Ground-state bootstrap of a ring of double wells with one diagonal

On the whole of ℝ⁴, with ħ = 1, H = 0.25p_x² + 0.5p_y² + 0.5p_z² + 0.5p_w² + V and
  V = −2(x² + y² + z² + w²) + 0.5(x⁴ + y⁴ + z⁴ + w⁴) + 2(x²w² + x²y² + x²z² + y²z² + z²w²).
Bound the ground energy E₀ on both sides.

Bounds, including derived ones, are rounded outwards (lower ones down, upper ones up). Widths, growth factors and percentages come from the printed numbers, and keep two significant digits.

Expanded, V = 0.5x⁴ + 2x²y² + 2x²z² + 2x²w² + 0.5y⁴ + 2y²z² + 0.5z⁴ + 2z²w² + 0.5w⁴ − 2x² − 2y² − 2z² − 2w². The ground state is invariant under w → −w, z → −z, y → −y, x → −x and (y, w) → (w, y). The partial derivatives of V are
  V_x = 2x³ + 4xy² + 4xz² + 4xw² − 4x
  V_y = 4x²y + 2y³ + 4yz² − 4y
  V_z = 4x²z + 4y²z + 2z³ + 4zw² − 4z
  V_w = 4x²w + 4z²w + 2w³ − 4w
Stationarity, ⟨[H, O]⟩ = 0, gives
  O = xp_x: ⟨p_x²⟩ = 4⟨x⁴⟩ + 8⟨x²y²⟩ + 8⟨x²z²⟩ + 8⟨x²w²⟩ − 8⟨x²⟩
  O = yp_y: ⟨p_y²⟩ = 4⟨x²y²⟩ + 2⟨y⁴⟩ + 4⟨y²z²⟩ − 4⟨y²⟩
  O = zp_z: ⟨p_z²⟩ = 4⟨x²z²⟩ + 4⟨y²z²⟩ + 2⟨z⁴⟩ + 4⟨z²w²⟩ − 4⟨z²⟩
So E₀ = ⟨ε⟩, with ε = 1.5x⁴ + 6x²y² + 6x²z² + 6x²w² + 1.5y⁴ + 6y²z² + 1.5z⁴ + 6z²w² + 1.5w⁴ − 4x² − 4y² − 4z² − 4w².

Every state has ⟨O†O⟩ ≥ 0, and the ground state also has ⟨O†[H, O]⟩ ≥ 0, as O cannot lower its energy. For O = ∂_x + W, with a polynomial W, these are ⟨P⟩ ≥ 0 and ⟨N⟩ ≥ 0, where
  P = 2xV_x + W² − W_x, N = ½V_xx − 2WV_x + 0.25W_x² + 0.5W_y² + 0.5W_z² + 0.5W_w², and likewise in the other variables, with their own ⟨p²⟩ from above as the first term of P.

From below:
  O = ∂_x + 1.9x: P₁ = 4x⁴ + 8x²y² + 8x²z² + 8x²w² − 4.39x² − 1.9
  O = ∂_y + 0.3y: P₂ = 4x²y² + 2y⁴ + 4y²z² − 3.91y² − 0.3
  O = ∂_z + 1.3z: P₃ = 4x²z² + 4y²z² + 2z⁴ + 4z²w² − 2.31z² − 1.3
  O = ∂_w + 0.3w: P₄ = 4x²w² + 4z²w² + 2w⁴ − 3.91w² − 0.3
  ε − 0.25P₁ − 0.5P₂ − 0.5P₃ − 0.5P₄ = 0.5x⁴ + 2x²y² + 2x²z² + 2x²w² + 0.5y⁴ + 2y²z² + 0.5z⁴ + 2z²w² + 0.5w⁴ − 2.9025x² − 2.045y² − 2.845z² − 2.045w² + 1.425
This equals −2.9 + 1.3x²y² + 1.02x²z² + 1.31y²z² + 1.3x²w² + 1.31z²w² + vᵀGv, where the positive pivots of G's Gaussian elimination show that it is a sum of squares:
  v = (w², z², y², x², 1), G = [0.5, 0.345, 0, 0.35, −1.0225; 0.345, 0.5, 0.345, 0.49, −1.4225; 0, 0.345, 0.5, 0.35, −1.0225; 0.35, 0.49, 0.35, 0.5, −1.45125; −1.0225, −1.4225, −1.0225, −1.45125, 4.325], pivots ≈ 0.50, 0.26, 0.046, 0.0079, 0.10
Hence E₀ ≥ −2.9.

From above:
  O = ∂_x + 3.7x: N₅ = −14.8x⁴ − 29.6x²y² − 29.6x²z² − 29.6x²w² + 32.6x² + 2y² + 2z² + 2w² + 1.4225
  O = ∂_y + 2.4y: N₆ = −19.2x²y² − 9.6y⁴ − 19.2y²z² + 2x² + 22.2y² + 2z² + 0.88
  O = ∂_z + 3.2z: N₇ = −25.6x²z² − 25.6y²z² − 12.8z⁴ − 25.6z²w² + 2x² + 2y² + 28.6z² + 2w² + 3.12
  O = ∂_w + 2.4w: N₈ = −19.2x²w² − 19.2z²w² − 9.6w⁴ + 2x² + 2z² + 22.2w² + 0.88
  −ε − 0.11N₅ − 0.16N₆ − 0.12N₇ − 0.16N₈ = 0.128x⁴ + 0.328x²y² + 0.328x²z² + 0.328x²w² + 0.036y⁴ + 0.144y²z² + 0.036z⁴ + 0.144z²w² + 0.036w⁴ − 0.466x² − 0.012y² − 0.292z² − 0.012w² − 0.812475
This equals −1.44 + 0.33x²y² + 0.21x²z² + 0.14y²z² + 0.33x²w² + 0.14z²w² + vᵀGv:
  v = (w², z², y², x², 1), G = [0.036, 0.002, 0, −0.001, −0.006; 0.002, 0.036, 0.002, 0.059, −0.146; 0, 0.002, 0.036, −0.001, −0.006; −0.001, 0.059, −0.001, 0.128, −0.233; −0.006, −0.146, −0.006, −0.233, 0.627525], pivots ≈ 0.036, 0.036, 0.036, 0.030, 0.034
Hence E₀ ≤ 1.44.

Give weight 1 to x, y, z and w and weight 2 to each momentum. Both conditions, for all O up to a total weight, and stationarity, for products of two such O, form a semidefinite program in the moments. Its least and greatest ⟨H⟩ bound E₀, and its duals are checked exactly. The width between the bounds is relative to the zero-point energy, E₀ − min V ≈ 4.02.

constraints | free moments | lower | upper | width | seconds
⟨V⟩ with position moments only | 10 | −4.0001 | none | — | 0.07
weight 2, without ⟨O†[H, O]⟩ ≥ 0 | 10 | −2.75 | none | — | 0.1
weight 2 (19 operators) | 10 | −2.75 | 1.17 | 0.98 | 0.1
weight 3 (55 operators) | 27 | −0.067 | 0.64 | 0.18 | 0.6
weight 4 (140 operators) | 60 | 0.0202 | 0.18 | 0.040 | 2
weight 5 (316 operators) | 127 | 0.02397 | 0.0277 | 9.3×10⁻⁴ | 11
weight 6 (660 operators) | 245 | 0.024074 | 0.02412013 | 1.1×10⁻⁵ | 110

Trial states give E₀ ≤ 0.18 (Hartree product) and E₀ ≤ 0.024145 (15 oscillator states a variable). The bootstrap's upper bound passes the first at weight 5.

With constraints left out at weight 4, each bound's distance from the opposite end of the best interval, [0.024074, 0.02412013], grows by the factor in brackets:

restriction | lower | upper
no product of two momenta | 0.003 (×5.4) | 0.30 (×1.8)
no O above weight 2 mixes variables | −1.37 (×360) | 1.09 (×6.8)
no O above weight 2 mixes three variables | 0.0200 (×1.1) | 0.24 (×1.4)
⟨O†[H, O]⟩ ≥ 0 only to weight 3, stationarity kept | −0.067 (×23) | 0.64 (×4.0)
no O of weight 4 acts on y or w | −0.057 (×21) | 0.61 (×3.8)

The same constraints bound other means. The further columns are uncertified.

mean of | certified at weight 4 | a loose optimum at weight 2, without ⟨O†[H, O]⟩ ≥ 0 | Hartree product state
x² | [0.205, 0.249] | 0.26 | 0.20
y² | [0.60, 0.75] | 1.60 | 0.63
z² | [0.289, 0.343] | 0.37 | 0.27
x²y² | [0.111, 0.125] | 0 within 10⁻⁴ | 0.12
z²w² | [0.152, 0.171] | 0 within 10⁻⁴ | 0.17
y²w² | [0.38, 0.65] | 3.28 | 0.40
x⁴ | [0.130, 0.195] | 0.76 | 0.11
p_x² | [1.15, 1.35] | 0.95 | 1.28

The covariance of x² and y² is in [−0.076, 0.002], which leaves its sign open. O = y − 0.17x²y − 0.08y³ − 0.1yz² + 0.04yw² has zero mean, ⟨O[H, O]⟩ ≤ 0.3502 and ⟨O²⟩ ≥ 0.437, so E₁ − E₀ ≤ 0.802 (diagonalization gives 0.711). A Gaussian with variances 0.22, 0.49, 0.31 and 0.49 gives E₀ ≤ 0.290, above the best upper bound by 6.6% of the zero-point energy.